Bounds on ground-state correlations in the site-dependent Hubbard model on the chain at n = 3/4

Spin-½ electrons move on an infinite one-dimensional lattice with sites A and B in each cell. Each cell's bonds, with the far end's cell offset in brackets, are A–B, B–A(1). Each site has two bonds.

  H = −Σ_bonds t T_ij + Σ_sites U d_i,

with T_ij = Σ_σ (c†_iσ c_jσ + h.c.), n_i = n_i↑ + n_i↓ and d_i = n_i↑ n_i↓. Here t = 1; U = 2 on A; U = −2 on B. There are n = 3/4 electrons per site, or 3/2 per cell, and e is the ground-state energy per site. What can be proved about ⟨d(A0)⟩ and ⟨S(A0)·S(B0)⟩, with S_i the spin at i, and about other local means, in any ground state averaged over the translations and point symmetries of H? Sites are named by position, so B1 is site B of cell 1.

Bounds and proved ranges are rounded outwards (lower ends down, upper ends up), and a tiny safety margin can shift even round values. Percentages and ratios come from the printed numbers.

Averaging also over spin rotations changes none of the means bounded here. The state's expectation values (moments) have the given density, and obey four more kinds of constraint. Minimizing and maximizing a mean over all symmetric moments that do so is a semidefinite program, whose dual certifies the range.

Positivity: ⟨O†O⟩ ≥ 0 for every O on one bond, and for all linear combinations of the following. Operators are taken from windows: those of radius 0 to 5, counted in bonds, around the site B0 hold 1, 3, 5, 7, 9 and 11 sites. The largest supplies c_i; b_i. That of radius 2 supplies S_i; {n_i, n_i²}; c_i c_i; c†_i c_j; c_i c_j; ñ_i c_j; S_i c_j; c†_i c_j c_j; S_i S_j; c†_i c_j c_k; S_i c_l. Here a pair i, j is a bond; a triple i, j, k is any three connected sites; l is two bonds from i; ñ_i = n_i − 1; b_iσ = (2n_i,−σ − 1)c_iσ. Adjoints and all spin components are included. Positivity is also imposed for all O on the sites A0 B0 A1 and B0 A1 B1. These involve 635 moments and give e ≥ −1.3762.

Energy: a ground state lies below every trial state. Uncorrelated sites, filled at random so as to minimize just the on-site terms, have energy −0.75. A BCS state (on-site pair amplitudes up to 0.26) gives e ≤ −1.3332. Matrix-product states of bond dimension 16, 40 and 100 give e ≤ −1.3548, −1.3570 and −1.3572. So the moments' energy is held below −1.3572.

Stationarity: ⟨[H, O]⟩ = 0 for every number-conserving O. A search among O of low degree gave 28 independent equations with no new moments, raising the bound to −1.3753. Examples follow. We write P_ij = c†_i↑ c†_i↓ c_j↓ c_j↑ + h.c., X_ij = Σ_σ (c†_iσ c_jσ + h.c.) n_i,−σ, Y_ij = Σ_σ (c†_iσ c_jσ + h.c.)(n_i,−σ − n_j,−σ)², S_ij = ½ c†_i σ c_j + h.c. (σ being the Pauli matrices) and R_kij = c†_k↑ c†_k↓ (c_i↓ c_j↑ + c_j↓ c_i↑) + h.c.
O = Σ_σ c†_iσ c_jσ − h.c., with i = B1, j = A1, gives after merging equivalent terms
  −2⟨n(A1)⟩ + 2⟨n(B1)⟩ − 2⟨X(A1,B1)⟩ − 2⟨X(B1,A1)⟩ − ⟨T(A1,A2)⟩ + ⟨T(B0,B1)⟩ = 0.
From the best trial state's unrounded means these terms are about −0.776, 2.224, −0.352, −1.208, −0.322 and 0.434, which cancel to three decimals. Without stationarity, the moments found at the lowest and highest ⟨d(A0)⟩ make it 0.45 and −0.50.
O = Σ_σ n_i,−σ c†_iσ c_jσ − h.c., with i = A1, j = B1, gives after merging equivalent terms
  4⟨d(A1)⟩ − ⟨n(A1) n(B1)⟩ + 4⟨S(A1)·S(B1)⟩ + 2⟨P(A1,B1)⟩ + 3⟨X(A1,B1)⟩ + ⟨X(B1,A1)⟩ − ⟨Y(A1,B1)⟩ + ⟨X(A1,A2)⟩ − 0.5⟨n(A1) T(B0,B1)⟩ + 2⟨S(A1)·S(B0,B1)⟩ + ⟨R(A1,B0,B1)⟩ = 0.
From the best trial state's unrounded means these terms are about 0.118, −0.290, −0.374, 0.279, 0.528, 0.604, −0.709, 0.067, 0.015, −0.417 and 0.179, which cancel to three decimals. Without stationarity, the moments found at the lowest and highest ⟨d(A0)⟩ make it −0.49 and 0.49.
O = Σ_σ n_i,−σ c†_iσ c_jσ − h.c., with i = B1, j = A1, gives after merging equivalent terms
  4⟨d(B1)⟩ − ⟨n(A1) n(B1)⟩ + 4⟨S(A1)·S(B1)⟩ + 2⟨P(A1,B1)⟩ − ⟨X(A1,B1)⟩ − 3⟨X(B1,A1)⟩ + ⟨Y(A1,B1)⟩ + ⟨X(B0,B1)⟩ − 0.5⟨n(B1) T(A1,A2)⟩ + 2⟨S(B1)·S(A1,A2)⟩ + ⟨R(B1,A1,A2)⟩ = 0.
From the best trial state's unrounded means these terms are about 1.56, −0.29, −0.37, 0.28, −0.18, −1.81, 0.71, 0.16, −0.04, −0.35 and 0.33, which cancel to two decimals. Without stationarity, the moments found at the lowest and highest ⟨d(A0)⟩ make it 0.15 and −0.06.

Stability: the state is a ground state of H − μN for some chemical potential μ, so ⟨O†[H − μN, O]⟩ ≥ 0. This is imposed for linear combinations of one-site operators from the window of radius 2. Since μ is unknown, they have to conserve N. For Hermitian O it is the sum rule ⟨[O, [H, O]]⟩ ≥ 0:
  O = d(A0) gives 2⟨X(A0,B0)⟩ ≥ 0;
  O = n(A0) gives 2⟨T(A0,B0)⟩ ≥ 0.

The table has the proved ranges as constraints are added, and then as some are weakened again.
constraints | ⟨d(A0)⟩ | ⟨S(A0)·S(B0)⟩ | seconds
single bonds and energy | 0.0000 to 0.2791 | −0.4195 to −0.0265 | <0.1
positivity and energy | 0.0076 to 0.0635 | −0.1267 to −0.0676 | 3
+ stationarity | 0.0226 to 0.0382 | −0.1074 to −0.0854 | 3
+ stability | 0.0226 to 0.0382 | −0.1074 to −0.0854 | 3
all four, with the mean-field ceiling −1.3332 | 0.0177 to 0.0471 | −0.1149 to −0.0760 | 3
no energy ceiling | 0.0000 to 0.4552 | −0.2590 to 0.1876 | 2
no energy ceiling and no stability | 0.0000 to 0.5169 | −0.2633 to 0.1876 | 2
For ⟨d(A0)⟩, stationarity narrows the range by 72%. With no ceiling it is 29 times as wide, and there stability cuts 12% of the range. For ⟨S(A0)·S(B0)⟩, stationarity narrows the range by 63%. With no ceiling it is 20 times as wide.

With all constraints, the proved ranges are these, beside uncertified values.
mean | bonds apart | proved range | best trial state | mean field
⟨n(A0)⟩ | 0 | 0.358 to 0.437 | 0.388 | 0.359
⟨n(B0)⟩ | 0 | 1.063 to 1.142 | 1.112 | 1.141
⟨d(A0)⟩ | 0 | 0.0226 to 0.0382 | 0.0294 | 0.0346
⟨d(B0)⟩ | 0 | 0.335 to 0.427 | 0.390 | 0.395
⟨T(A0,B0)⟩ | 1 | 0.955 to 1.055 | 0.997 | 0.973
⟨T(B0,B1)⟩ | 2 | 0.311 to 0.589 | 0.434 | 0.370
⟨T(A0,A1)⟩ | 2 | 0.252 to 0.376 | 0.322 | 0.326
⟨S(A0)·S(B0)⟩ | 1 | −0.1074 to −0.0854 | −0.0936 | −0.0940
⟨S(B0)·S(B1)⟩ | 2 | −0.043 to 0.003 | −0.016 | −0.027
⟨S(A0)·S(A1)⟩ | 2 | −0.052 to −0.002 | −0.019 | −0.010
⟨n(A0) n(B0)⟩ | 1 | 0.261 to 0.336 | 0.290 | 0.299
⟨n(B0) n(B1)⟩ | 2 | 0.928 to 1.453 | 1.170 | 1.303
⟨n(A0) n(A1)⟩ | 2 | 0.103 to 0.208 | 0.147 | 0.116
⟨n(A0) n(B1)⟩ | 3 | 0.292 to 0.577 | 0.431 | 0.413
⟨P(A0,B0)⟩ | 1 | 0.111 to 0.160 | 0.139 | 0.144
⟨P(A0,A1)⟩ | 2 | −0.013 to 0.040 | 0.014 | 0.018

The sign of the spin correlation is antiferromagnetic for ⟨S(A0)·S(B0)⟩ and ⟨S(A0)·S(A1)⟩, and left open for ⟨S(B0)·S(B1)⟩. The ranges prove, for instance, ⟨n(B0)⟩ > ⟨n(A0)⟩, ⟨d(B0)⟩ > ⟨d(A0)⟩ and ⟨n(B0) n(B1)⟩ > ⟨n(A0) n(A1)⟩. They exclude none of the mean-field values. The energy itself is known to 3.0% of the 0.6072 gained over the uncorrelated sites: −1.3753 ≤ e ≤ −1.3572.